Local energies for the four-state quantum Potts model on an open chain of four sites

The bonds ⟨ij⟩ are 1–2, 2–3, 3–4. Each site has one of four colours. A bond with equal colours has energy J, and each change of one site's colour has amplitude −h. Enclose the lowest eigenvalue E₀ for
  (a) J = −1; h = 2
  (b) J = 6; h = 1

Bounds are rounded outwards (lower ones down, upper ones up). Percentages come from the rounded numbers as printed.

(a) No off-diagonal element is positive, so by Perron–Frobenius some ground state is nonnegative and has every symmetry. Up to the site permutation (1 4)(2 3), and renaming the colours, the amplitudes (with their weights) are ψ₁ on AAAA (4), ψ₂ on AAAB (24), ψ₃ on AABA (24), ψ₄ on AABB (12), ψ₅ on AABC (48), ψ₆ on ABAB (12), ψ₇ on ABAC (48), ψ₈ on ABBA (12), ψ₉ on ABBC (24), ψ₁₀ on ABCA (24), ψ₁₁ on ABCD (24). The weight w counts the configurations that share an amplitude. H is symmetric for the squared norm Σ wψ², and ⟨H⟩ = Σ wψ(Hψ)/Σ wψ². On the amplitudes, H acts as
  (Hψ)₁ = −3ψ₁ − 12ψ₂ − 12ψ₃
  (Hψ)₂ = −2ψ₁ − 6ψ₂ − 2ψ₄ − 4ψ₅ − 2ψ₆ − 4ψ₇ − 2ψ₈ − 4ψ₉
  (Hψ)₃ = −2ψ₁ − 5ψ₃ − 2ψ₄ − 4ψ₅ − 2ψ₆ − 4ψ₇ − 2ψ₈ − 4ψ₁₀
  (Hψ)₄ = −4ψ₂ − 4ψ₃ − 2ψ₄ − 16ψ₅
  (Hψ)₅ = −2ψ₂ − 2ψ₃ − 4ψ₄ − 5ψ₅ − 4ψ₇ − 2ψ₉ − 2ψ₁₀ − 4ψ₁₁
  (Hψ)₆ = −4ψ₂ − 4ψ₃ − 16ψ₇
  (Hψ)₇ = −2ψ₂ − 2ψ₃ − 4ψ₅ − 4ψ₆ − 4ψ₇ − 2ψ₉ − 2ψ₁₀ − 4ψ₁₁
  (Hψ)₈ = −4ψ₂ − 4ψ₃ − ψ₈ − 8ψ₉ − 8ψ₁₀
  (Hψ)₉ = −4ψ₂ − 4ψ₅ − 4ψ₇ − 4ψ₈ − 5ψ₉ − 4ψ₁₁
  (Hψ)₁₀ = −4ψ₃ − 4ψ₅ − 4ψ₇ − 4ψ₈ − 4ψ₁₀ − 4ψ₁₁
  (Hψ)₁₁ = −8ψ₅ − 8ψ₇ − 4ψ₉ − 4ψ₁₀
The row sums are −27, −26, −25, −26, −25, −24, −24, −25, −25, −24, −24, so E₀ ≥ −27 (Gershgorin).

For any positive ψ, the lowest level is a weighted average of the entry-by-entry ratios Hψ/ψ, as the overlap of ψ with that nonnegative ground state shows. So the least ratio is a lower bound (Barta), while ⟨H⟩ is an upper bound. ψ = (18, 16, 15, 16, 15, 14, 14, 15, 15, 14, 14) gives Hψ = (−426, −398, −373, −396, −371, −348, −348, −371, −371, −348, −348), with ratios of about −23.67, −24.875, −24.87, −24.75, −24.73, −24.86, −24.86, −24.73, −24.73, −24.86, −24.86. The least gives E₀ ≥ −199/8 = −24.875, and ⟨H⟩ = (−30672 − 152832 − 134280 − 76032 − 267120 − 58464 − 233856 − 66780 − 133560 − 116928 − 116928)/(1296 + 6144 + 5400 + 3072 + 10800 + 2352 + 9408 + 2700 + 5400 + 4704 + 4704) ≤ −24.7847.

ψ = (89, 83, 78, 83, 78, 73, 73, 78, 78, 73, 73) gives Hψ = (−2199, −2060, −1932, −2058, −1930, −1812, −1812, −1930, −1930, −1812, −1812), with ratios of about −24.71, −24.82, −24.77, −24.80, −24.74, −24.82, −24.82, −24.74, −24.74, −24.82, −24.82. The least gives E₀ ≥ −1812/73 ≥ −24.8220, and ⟨H⟩ = (−782844 − 4103520 − 3616704 − 2049768 − 7225920 − 1587312 − 6349248 − 1806480 − 3612960 − 3174624 − 3174624)/(31684 + 165336 + 146016 + 82668 + 292032 + 63948 + 255792 + 73008 + 146016 + 127896 + 127896) ≤ −24.7862.

Hence −24.8220 ≤ E₀ ≤ −24.7862, a gap of 0.16% of the trial energy's depth below the best unsymmetrized configuration (at −3). Numerically (uncertified) E₀ ≈ −24.7863, so the lower bound has over 99% of the slack.

(b) Now
  (Hψ)₁ = 18ψ₁ − 6ψ₂ − 6ψ₃
  (Hψ)₂ = −ψ₁ + 10ψ₂ − ψ₄ − 2ψ₅ − ψ₆ − 2ψ₇ − ψ₈ − 2ψ₉
  (Hψ)₃ = −ψ₁ + 4ψ₃ − ψ₄ − 2ψ₅ − ψ₆ − 2ψ₇ − ψ₈ − 2ψ₁₀
  (Hψ)₄ = −2ψ₂ − 2ψ₃ + 12ψ₄ − 8ψ₅
  (Hψ)₅ = −ψ₂ − ψ₃ − 2ψ₄ + 4ψ₅ − 2ψ₇ − ψ₉ − ψ₁₀ − 2ψ₁₁
  (Hψ)₆ = −2ψ₂ − 2ψ₃ − 8ψ₇
  (Hψ)₇ = −ψ₂ − ψ₃ − 2ψ₅ − 2ψ₆ − 2ψ₇ − ψ₉ − ψ₁₀ − 2ψ₁₁
  (Hψ)₈ = −2ψ₂ − 2ψ₃ + 6ψ₈ − 4ψ₉ − 4ψ₁₀
  (Hψ)₉ = −2ψ₂ − 2ψ₅ − 2ψ₇ − 2ψ₈ + 4ψ₉ − 2ψ₁₁
  (Hψ)₁₀ = −2ψ₃ − 2ψ₅ − 2ψ₇ − 2ψ₈ − 2ψ₁₀ − 2ψ₁₁
  (Hψ)₁₁ = −4ψ₅ − 4ψ₇ − 2ψ₉ − 2ψ₁₀
The row sums are 6, 0, −6, 0, −6, −12, −12, −6, −6, −12, −12, so E₀ ≥ −12.

ψ = (2, 2, 3, 2, 3, 5, 5, 3, 3, 5, 5) gives Hψ = (6, −14, −26, −10, −25, −50, −49, −24, −24, −48, −48), with ratios of about 3, −7, −8.67, −5, −8.33, −10, −9.8, −8, −8, −9.6, −9.6. The least gives E₀ ≥ −10, and ⟨H⟩ = (48 − 672 − 1872 − 240 − 3600 − 3000 − 11760 − 864 − 1728 − 5760 − 5760)/(16 + 96 + 216 + 48 + 432 + 300 + 1200 + 108 + 216 + 600 + 600) = −4401/479 ≤ −9.1878.

ψ = (4, 6, 10, 5, 9, 19, 18, 9, 9, 17, 17) gives Hψ = (−24, −49, −85, −44, −86, −176, −168, −82, −82, −160, −160), with ratios of about −6, −8.17, −8.5, −8.8, −9.56, −9.26, −9.33, −9.11, −9.11, −9.41, −9.41. The least gives E₀ ≥ −86/9 ≥ −9.5556, and ⟨H⟩ = (−384 − 7056 − 20400 − 2640 − 37152 − 40128 − 145152 − 8856 − 17712 − 65280 − 65280)/(64 + 864 + 2400 + 300 + 3888 + 4332 + 15552 + 972 + 1944 + 6936 + 6936) ≤ −9.2794.

Hence −9.5556 ≤ E₀ ≤ −9.2794, a gap of 3.0% of the trial energy's depth below the best unsymmetrized configuration (at 0). Numerically E₀ ≈ −9.2859, so the lower bound has 98% of the slack.